Is there a complete gap above band 4 of a square lattice with plane group p4gm?

An atom in the infinite continuum has H = −∇² + V with

V = −4 (sin 2x sin y − sin x sin 2y) + 8 cos 2x cos 2y.

Lengths are in units of a/2π and energies of (2πħ/a)²/2m, for a square of side a. Reciprocal vectors G = (h, j) have integer entries, and |G|² = h² + j². Bound Δ = min E₅(k) − max E₄(k), over the whole Brillouin zone of the primitive cell.

Bounds are rounded outwards (lower ones down, upper ones up), and squared distances are rounded up. Percentages and bounds on Δ come from the printed numbers, unless marked “before rounding” or “by slope”.

Term by term V ≥ −(4×2 + 8×1) = −16, and subdividing the cell proves V ≥ v = −9.01. Treated as separate oscillators (uncertified), the wells give no gap above band 4, to the digits shown.

well at (in units of π) | per primitive cell | V | curvatures κ | quanta √(2κ) | lowest level
(0.08, 0.52) | 8 | −9.00 | 23.4, 42.6 | 6.84, 9.23 | −0.97

Symmetry and time reversal leave 1/8 of the zone, a triangle with corners Γ = (0, 0), X = (1/2, 0) and M = (1/2, 1/2), where |k|² ≤ 1/2. Plane waves up to a cutoff give upper bounds. On the rest H(k) ≥ d(G) = (|G| − |k|max)² − 9.01. If every d exceeds −1.4, subtracting Σ V|G⟩⟨G|V/(d + 1.4) over them (Schur) gives a lower matrix, whose levels below −1.4 are lower bounds at every k. Where a coarse search puts the edges, the two matrices give:

G² up to | waves | least d | E₄ at (1/10, 1/10) | E₅ at Γ
2 | 9 | (√4 − 0.707)² − 9.01 ≈ −7.3 | ≤ 0.021, no lower bound | ≤ 1.001, no lower bound
5 | 21 | (√8 − 0.707)² − 9.01 ≈ −4.5 | ≤ −1.365, no lower bound | ≤ −0.464, no lower bound
13 | 45 | (√16 − 0.707)² − 9.01 ≈ 1.8 | [−3.140, −2.367] | [−2.654, −1.501]
29 | 97 | (√32 − 0.707)² − 9.01 ≈ 15.5 | [−2.600, −2.571] | [−1.714, −1.678]
53 | 177 | (√58 − 0.707)² − 9.01 ≈ 38.7 | [−2.58559, −2.58516] | [−1.69771, −1.69748]
90 | 293 | (√97 − 0.707)² − 9.01 ≈ 74.6 | [−2.585449, −2.585446] | [−1.697641, −1.697639]

With 293 waves, the symmetry points and corners show that Δ ≤ −1.697 + 2.588 = 0.891:

k | levels for V = 0 | lower bands, roughly | E₄ | E₅
Γ | 0, 1 (×4) | −2.87, −2.64, −2.64 | [−2.588, −2.587] | [−1.698, −1.697]
X | 1/4 (×2), 5/4 (×4) | −2.78, −2.78, −2.61 | [−2.607, −2.606] | [−1.578, −1.577]
M | 1/2 (×4), 5/2 (×8) | −2.73, −2.73, −2.68 | [−2.678, −2.677] | [−1.456, −1.455]

In between, use that H(k) − |k|² is affine in k. Cut the domain into six cells and freeze the four lowest states of each centre. Their top Ritz value is at least E₄ and convex in k, so the corners prove E₄ ≤ −2.553:

corners | top Ritz value there
Γ, (1/4, 0), (1/8, 1/8) | −2.564, −2.563, −2.575
(1/8, 1/8), (1/4, 0), (1/4, 1/4) | −2.576, −2.563, −2.572
(1/4, 0), X, (1/4, 1/4) | −2.567, −2.560, −2.555
(1/4, 1/4), X, (1/2, 1/4) | −2.561, −2.553, −2.614
(1/4, 1/4), (1/2, 1/4), (3/8, 3/8) | −2.575, −2.615, −2.628
(3/8, 3/8), (1/2, 1/4), M | −2.629, −2.612, −2.659

For E₅, cut the domain afresh, and in each cell add to the lower matrix a large multiple of the projector on the centre's four lowest states. That has rank four, so the least eigenvalue μ is still at most E₅. For any point c, μ − |k − c|² is concave in k, so its least value at the corners bounds the whole cell. With rounded entries this gives E₅ ≥ −1.704:

corners | μ there | c | squared distance to c | least difference
Γ, (1/8, 0), (1/16, 1/16) | −1.702, −1.692, −1.694 | (0.02, 0) | 0.001, 0.012, 0.006 | −1.704
(1/16, 1/16), (1/8, 0), (1/8, 1/8) | −1.694, −1.692, −1.681 | (0.09, 0.04) | 0.002, 0.003, 0.009 | −1.696
(1/8, 0), (1/4, 0), (1/8, 1/8) | −1.691, −1.667, −1.685 | (0.12, 0.04) | 0.002, 0.019, 0.008 | −1.693
(1/8, 1/8), (1/4, 0), (1/4, 1/4) | −1.683, −1.675, −1.633 | (0.17, 0.08) | 0.005, 0.013, 0.036 | −1.688
(1/4, 0), X, (1/4, 1/4) | −1.670, −1.597, −1.647 | (0.25, 0.08) | 0.007, 0.069, 0.029 | −1.677
(1/4, 1/4), X, M | −1.635, −1.631, −1.504 | (0.37, 0.13) | 0.029, 0.034, 0.154 | −1.665

Conversely, E₄ ≥ −2.5852754 at about (0.117, 0.117), found by the bisection below, and E₅ ≤ −1.6976396 at Γ, so Δ ≤ 0.8876358. The slack is the distance to that, as a share of its size. Now bisect the worst cell repeatedly, each half keeping its parent's bound if that is better. Here the corner values and distances aren't rounded. For comparison, the last column uses only that √(E + 9.01) has slope at most 1 in k, with at least as many cells.

cells | max E₄ ≤ | min E₅ ≥ | Δ ≥ | slack | time | Δ ≥, by slope
1 + 1 | −2.402 | −1.826 | 0.576 | 35% | 81 ms | −2.932
6 + 6 | −2.553 | −1.702 | 0.851 | 4.1% | 0.6 s | −0.937
24 + 24 | −2.5797 | −1.6977 | 0.8820 | 0.63% | 2.3 s | 0.018
100 + 24 | −2.58490 | −1.69765 | 0.88725 | 0.043% | 4.0 s | 0.506
400 + 24 | −2.5852669 | −1.6976401 | 0.8876268 | 0.0010% | 11 s | 0.729

So 0.8876268 ≤ Δ ≤ 0.8876358, and the gap is complete. Before rounding, the cutoff's uncertainty in the two levels behind the upper bound makes up 30% of this interval. Discarding the cells whose bounds rule them out puts the maximum within 0.15 of (0.117, 0.117) and the minimum within 0.002 of Γ, up to symmetry, so the gap is indirect.

The same proof at other depths gives:

V scaled by | max E₄ | min E₅ | Δ
0.25 | [0.763, 0.765] | [0.815, 0.816] | [0.050, 0.053]
0.5 | [−0.196, −0.193] | [0.265, 0.266] | [0.458, 0.462]
0.75 | [−1.333, −1.328] | [−0.598, −0.597] | [0.730, 0.736]
1 | [−2.5852754, −2.5852669] | [−1.6976401, −1.6976396] | [0.8876268, 0.8876358]